A Jastrow factor for the transverse-field Ising model on an infinite decorated chain of three sites per cell

Each site has a spin ½ with Pauli matrices X, Y, Z, and a string is a product of these. H is the sum of h over all shifts of the site numbers by multiples of 3. Enclose the ground-state energy per cell, e₀, for
  (a) h = −Z₁Z₂ − 2Z₁Z₃ − 3Z₂Z₆ − 2Z₃Z₄ − 5X₁ − X₂ − X₃
  (b) h = 2Z₁Z₂ + 2Z₁Z₃ + 2Z₂Z₆ + 2Z₃Z₄ − 5X₁ − 5X₂ − 5X₃

Bounds are rounded outwards (lower ones down, upper ones up). Percentages come from the rounded numbers as printed.

(a) Call a bond broken if its ZZ term is positive, and let ψ be the product of a factor x for each broken bond. No off-diagonal element of H is positive, so the least value of Hψ/ψ is a lower bound (Barta). Flipping a spin multiplies ψ by x for each of its bonds that breaks, and by 1/x for each that heals. Divide the size of each ZZ coupling into shares for its first and second site. Then Hψ/ψ is a sum over sites of a field term, the coefficient of X times those factors, and a bond term, the shares of the broken bonds minus those of the others. Each site can be minimized separately. Take
bond | x | shares of its two sites
1–2 | 3/4 | 3/4, 1/4
1–3 | 3/4 | 2, 0
2–6 | 2/5 | 5/4, 7/4
3–4 | 3/4 | 0, 2
Each line names a site's bonds, up to shifts, and gives its field term plus its bond term for every pattern, in binary order with 1 for broken (00, 01, 10, 11 for two bonds):
  site 1 (3–4, 1–2, 1–3), x = (3/4, 3/4, 3/4), shares (2, 3/4, 2): −135/64 − 19/4, −15/4 − 3/4, −15/4 − 13/4, −20/3 + 3/4, −15/4 − 3/4, −20/3 + 13/4, −20/3 + 3/4, −320/27 + 19/4; least −767/108
  site 2 (1–2, 2–6), x = (3/4, 2/5), shares (1/4, 5/4): −3/10 − 3/2, −15/8 + 1, −8/15 − 1, −10/3 + 3/2; least −11/6
  site 3 (2–6, 1–3, 3–4), x = (2/5, 3/4, 3/4), shares (7/4, 0, 0): −9/40 − 7/4, −2/5 − 7/4, −2/5 − 7/4, −32/45 − 7/4, −45/32 + 7/4, −5/2 + 7/4, −5/2 + 7/4, −40/9 + 7/4; least −97/36
So e₀ ≥ −767/108 − 11/6 − 97/36 = −314/27 ≥ −11.6297.

For an upper bound, take these blocks side by side (unnormalized, with Z = 1 on ↑), repeated every three sites:
  2|↑⟩ + 5|↓⟩ on site 1, with ⟨X₁⟩ = 20/29, ⟨Z₁⟩ = −21/29
  |↑↓⟩ + |↓↑⟩ + 7|↓↓⟩ on sites 2 and 6, with ⟨X₂⟩ = ⟨X₆⟩ = 14/51, ⟨Z₂⟩ = ⟨Z₆⟩ = −49/51, ⟨Z₂Z₆⟩ = 47/51
A term's mean is the product of its parts' means in the blocks. This gives ⟨h⟩ = −(−21/29)·(−49/51) − 2·(−21/29)·(−49/51) − 3·(47/51) − 2·(−49/51)·(−21/29) − 5·(20/29) − 14/51 − 14/51 ≤ −10.2407.

Hence −11.6297 ≤ e₀ ≤ −10.2407, a gap of 14% of the trial energy's depth below the spectrum's mean (at 0). A ring of 12 sites gives −10.304 (uncertified).

(b) Take
bond | x | shares of its two sites
1–2 | 4/5 | 1, 1
1–3 | 6/7 | 1, 1
2–6 | 4/5 | 5/4, 3/4
3–4 | 6/7 | 1, 1
The site terms are
  site 1 (3–4, 1–2, 1–3), x = (6/7, 4/5, 6/7), shares (1, 1, 1): −144/49 − 3, −4 − 1, −225/49 − 1, −25/4 + 1, −4 − 1, −49/9 + 1, −25/4 + 1, −1225/144 + 3; least −291/49
  site 2 (1–2, 2–6), x = (4/5, 4/5), shares (1, 5/4): −16/5 − 9/4, −5 + 1/4, −5 − 1/4, −125/16 + 9/4; least −89/16
  site 3 (2–6, 1–3, 3–4), x = (4/5, 6/7, 6/7), shares (3/4, 1, 1): −144/49 − 11/4, −4 − 3/4, −4 − 3/4, −49/9 + 5/4, −225/49 − 5/4, −25/4 + 3/4, −25/4 + 3/4, −1225/144 + 11/4; least −1145/196
So e₀ ≥ −291/49 − 89/16 − 1145/196 ≥ −17.3432.

For an upper bound, start from the state with X₁ = X₂ = X₃ = 1, repeated every three sites. With c = cos θ and s = sin θ, U = exp(iθG/2) has U†PU = cP + i·sPG if P anticommutes with G. Apply U, with all its repeats, in turn for
  G = Y₃Z₄, c₁ = 40/41, s₁ = −9/41
  G = Y₂Z₆, c₂ = 40/41, s₂ = −9/41
  G = Y₁Z₃, c₃ = 40/41, s₃ = −9/41
Only products of the fixed strings have nonzero means in the starting state, so ⟨Z₁Z₂⟩ = 0, ⟨Z₁Z₃⟩ = c₁s₃ = −360/1681, ⟨Z₂Z₆⟩ = s₂ = −9/41, ⟨Z₃Z₄⟩ = s₁c₃ = −360/1681, ⟨X₁⟩ = c₁c₃ = 1600/1681, ⟨X₂⟩ = c₂ = 40/41, ⟨X₃⟩ = c₁c₂c₃ = 64000/68921. This gives ⟨h⟩ = 2·(−360/1681) + 2·(−9/41) + 2·(−360/1681) − 5·(1600/1681) − 5·(40/41) − 5·(64000/68921) ≤ −15.5757.

Hence −17.3432 ≤ e₀ ≤ −15.5757, a gap of 11% of the trial energy's depth below the spectrum's mean (at 0). A ring of 12 sites gives −15.809.